Temple and Schur bounds for Fe₄ as a butterfly

All 4 sites are Fe³⁺ (s = 5/2). H = Σ J Sᵢ·Sⱼ over 5 bonds (model values, cm⁻¹):
J = 30 on 1–2
J = 11 on 1–3
J = 10 on 1–4, 2–3
J = 8 on 2–4
Bound E(S), the lowest energy of total spin S, and find the ground state's spin.

Bounds are rounded outwards (lower ones down, upper ones up), and the squared elements w and the terms of Schur's sum are rounded up. Errors and differences come from the printed numbers.

With S(…) summing spins, H is H₀ = 30 S₁·S₂ + 10 S(1,2)·S(3,4) plus V = S₁·S₃ − 2 S₂·S₄. If S(1,2) and S(3,4) have spins a and b, H₀ has Kambe's levels ε = 10 a(a+1) − 5 b(b+1) + 5 S(S+1) − 262.5. Piece by piece,
  S₁·S₃ ≥ −(5/2)×(5/2 + 1) = −8.75
  −2 S₂·S₄ ≥ −2×(5/2)×(5/2) = −12.5
So V ≥ −8.75 − 12.5 = −21.25.

By Weyl, a sector's nth level is at least its nth ε − 21.25; ρ is this bound for n = 2. Its first Kambe state has ⟨H⟩ = η ≥ E, where each bond of V adds J × projection factors × the dot product of the groups it joins. V's squared elements w to other states follow from 6j symbols, and only nonzero ones are listed. Temple gives E ≥ η − Σw/(ρ − η) if η < ρ. The Schur complement gives E ≥ L if L < ρ and Σ w/(ε − 21.25 − L) ≤ η − L.

S = 4, 24 multiplets: (a, b) = (1, 5) at ε = −292.5, (0, 4) at −262.5, (2, 5) at −252.5, (1, 4) at −242.5, …
  η = −292.5 + 1×(1/2)×(1/2)×(−6) − 2×(1/2)×(1/2)×(−6) = −291, and ρ = −283.75.
  To (0, 4) at −262.5: w = (1 − 2)²×1925/432 < 4.457
  To (2, 5) at −252.5: w = (1 + 2)²×48/5 = 86.4
  To (1, 4) at −242.5: w = (1 + 2)²×11/36 = 2.75
  To (2, 4) at −202.5: w = (1 − 2)²×56/135 < 0.4149
  Temple: E ≥ −291 − 94.0219/7.25 ≥ −303.97.
  Schur: L = −295.46 works, as 4.457/11.71 + 86.4/21.71 + 2.75/31.71 + 0.4149/71.71 ≤ 0.381 + 3.98 + 0.087 + 0.006 = 4.454 ≤ 4.46.

S = 3, 24 multiplets: (a, b) = (2, 5) at ε = −292.5, (1, 4) at −282.5, (0, 3) at −262.5, (1, 3) at −242.5, …
  η = −292.5 + 1×(1/2)×(1/2)×(−12) − 2×(1/2)×(1/2)×(−12) = −289.5, and ρ = −303.75.
  To (1, 4) at −282.5: w = (1 − 2)²×44/9 < 4.889
  To (2, 4) at −242.5: w = (1 + 2)²×11/24 = 4.125
  To (3, 5) at −232.5: w = (1 + 2)²×243/56 < 39.06
  To (3, 4) at −182.5: w = (1 − 2)²×9/112 < 0.08036
  Temple fails, as η ≥ ρ.
  Schur: L = −304.11 works, as 4.889/0.36 + 4.125/40.36 + 39.06/50.36 + 0.08036/100.36 ≤ 13.581 + 0.103 + 0.776 + 0.001 = 14.461 ≤ 14.61.

S = 2, 21 multiplets: (a, b) = (1, 3) at ε = −272.5, (2, 4) at −272.5, (0, 2) at −262.5, (3, 5) at −262.5, …
  η = −272.5 + 1×(1/2)×(1/2)×(−4) − 2×(1/2)×(1/2)×(−4) = −271.5. The lowest ε is degenerate, so Weyl's E ≥ −293.75 stands.

Diagonalization certifies −293.37025 ≤ E(4) ≤ −293.37024. Errors from that upper end, relative to η − E ≈ −291 + 293.37024 = 2.37024, with Schur and Ritz keeping the lowest Kambe states exactly:
  Weyl: ≥ −313.75 (860%)
  Temple: ≥ −303.97 (447%)
  1 state: ≥ −295.46 (88%), ≤ −291 (100%)
  2 states: ≥ −295.35 (84%), ≤ −291.15 (94%)
  3 states: ≥ −293.52 (6.3%), ≤ −293.17 (8.4%)
  6 states: ≥ −293.382 (0.50%), ≤ −293.334 (1.5%)
  9 states: ≥ −293.37026 (<0.01%), ≤ −293.37013 (<0.01%)
With the true second level, about −267.65, in place of ρ, Temple's formula would give −291 − 94.0219/23.35 ≈ −295.03, an error of 70%.

For other spins Weyl gives E(0) ≥ −283.75 from (0, 0), E(1) ≥ −283.75 from (0, 1), E(5) ≥ −283.75 from (0, 5), and no less for the rest. That leaves S = 2, 3 and 4 open. With every sector diagonalized, E(4) ≤ −293.37024 and any other spin has E ≥ −291.027, so 4 is lowest, by at least 2.34324 cm⁻¹.